Nucleation of superconductivity in a film in a stepped magnetic field

The linearized Ginzburg–Landau operator H = −∂²/∂x² + (−i∂/∂y − A(x))² acts in the continuum strip, with ∂ψ/∂x = ½ψ at x = 0 and ∂ψ/∂x = 0 at x = 3.5. The field B = A′ is 0 for 0 < x < 2 and 0.5 for 2 < x < 3.5, and A(0) = 0. Enclose E, the bottom of the spectrum.

Bounds are rounded outwards (lower ones down, upper ones up), and the least values of G and the parabolas' minima are rounded down. Gaps come from the printed numbers.

Here A = 0 and ½x − 1 in turn. For ψ = e^(iky)f(x), the potential for f is (A − k)², with lowest level E(k).

From above, take f = 39 + 20x − 4x² on 0 < x < 3.5.
x | ∫f² | ∫f′² | ∫Af² | ∫A²f²
0 to 2 | 87886/15 | 992/3 | 0 | 0
2 to 3.5 | 59553/10 | 24 | 175851/80 | 1215243/1120
The best k is ⟨A⟩ ≈ 0.1861, with energy 0.0300 + 0.0918 − 0.0346 + 0.0644 (the last from the boundary), so E ≤ 0.152.

At k = 0.2, for any continuous F, expanding ∫(f′ + Ff)² ≥ 0 bounds E(k) by the least of G = F′ − F² + (A − 0.2)².
x | F | G | least
0 to 0.25 | −0.5 + 0.32x | 0.11 + 0.32x − 0.1024x² | 0.110
0.25 to 0.5 | −0.49 + 0.28x | 0.0799 + 0.2744x − 0.0784x² | 0.143
0.5 to 0.75 | −0.45 + 0.2x | 0.0375 + 0.18x − 0.04x² | 0.117
0.75 to 1 | −0.42 + 0.16x | 0.0236 + 0.1344x − 0.0256x² | 0.110
1 to 1.25 | −0.42 + 0.16x | 0.0236 + 0.1344x − 0.0256x² | 0.132
1.25 to 1.5 | −0.37 + 0.12x | 0.0231 + 0.0888x − 0.0144x² | 0.111
1.5 to 1.75 | −0.37 + 0.12x | 0.0231 + 0.0888x − 0.0144x² | 0.123
1.75 to 2 | −0.37 + 0.12x | 0.0231 + 0.0888x − 0.0144x² | 0.134
2 to 2.25 | −0.37 + 0.12x | 1.4231 − 1.1112x + 0.2356x² | 0.115
2.25 to 2.5 | −0.37 + 0.12x | 1.4231 − 1.1112x + 0.2356x² | 0.112
2.5 to 2.75 | −0.37 + 0.12x | 1.4231 − 1.1112x + 0.2356x² | 0.117
2.75 to 3 | −0.37 + 0.12x | 1.4231 − 1.1112x + 0.2356x² | 0.149
3 to 3.25 | −0.13 + 0.04x | 1.4631 − 1.1896x + 0.2484x² | 0.129
3.25 to 3.5 | 0.13 − 0.04x | 1.3831 − 1.1896x + 0.2484x² | 0.140
The boundary terms have the right sign, as F(0) = −0.5 ≥ −0.5 and F(3.5) = −0.01 ≤ 0, so E(0.2) ≥ 0.110, against an uncertified estimate of 0.149.

A ranges from 0 to 0.75, and beyond those k the potential only rises. In between, E(k) − k² is a minimum of functions linear in k, so it's concave and lies above its chords. Fine step potentials bound E(k) at each node:
k | E(k) ≥ | parabola below E back to the last node (rounded) | its minimum
0 | 0.183 | – | –
0.2 | 0.149 | k² − 0.3700k + 0.1830 | 0.148 at 0.19
0.3 | 0.156 | k² − 0.4300k + 0.1950 | 0.148 at 0.22
0.75 | 0.390 | k² − 0.5300k + 0.2250 | 0.156 at 0.3
The weakest stretch, 0 to 0.2, gives E ≥ 0.148.

Finite elements at k = 0.204 give E ≤ 0.149417. Adding nodes where the bound is weakest, with each E(k) bounded to five places:
nodes | weakest k | lower | gap/max abs(B) | seconds
2 | 0.24 | 0.127 | 0.045 | 0.07
4 | 0.18 | 0.14918 | 4.7e-4 | 0.1
6 | 0.20 | 0.149385 | 6.4e-5 | 0.2
With 6 nodes, the parabolas stay above the unrounded upper bound outside [0.16, 0.22], so any minimizing k lies there.

At k = 0.204, ⟨x⟩ ≈ 2.02, ⟨(A − k)²⟩ ≈ 0.0604 and E″ ≈ 1.6, and the regions hold 0.4607 and 0.5393 of the state (uncertified).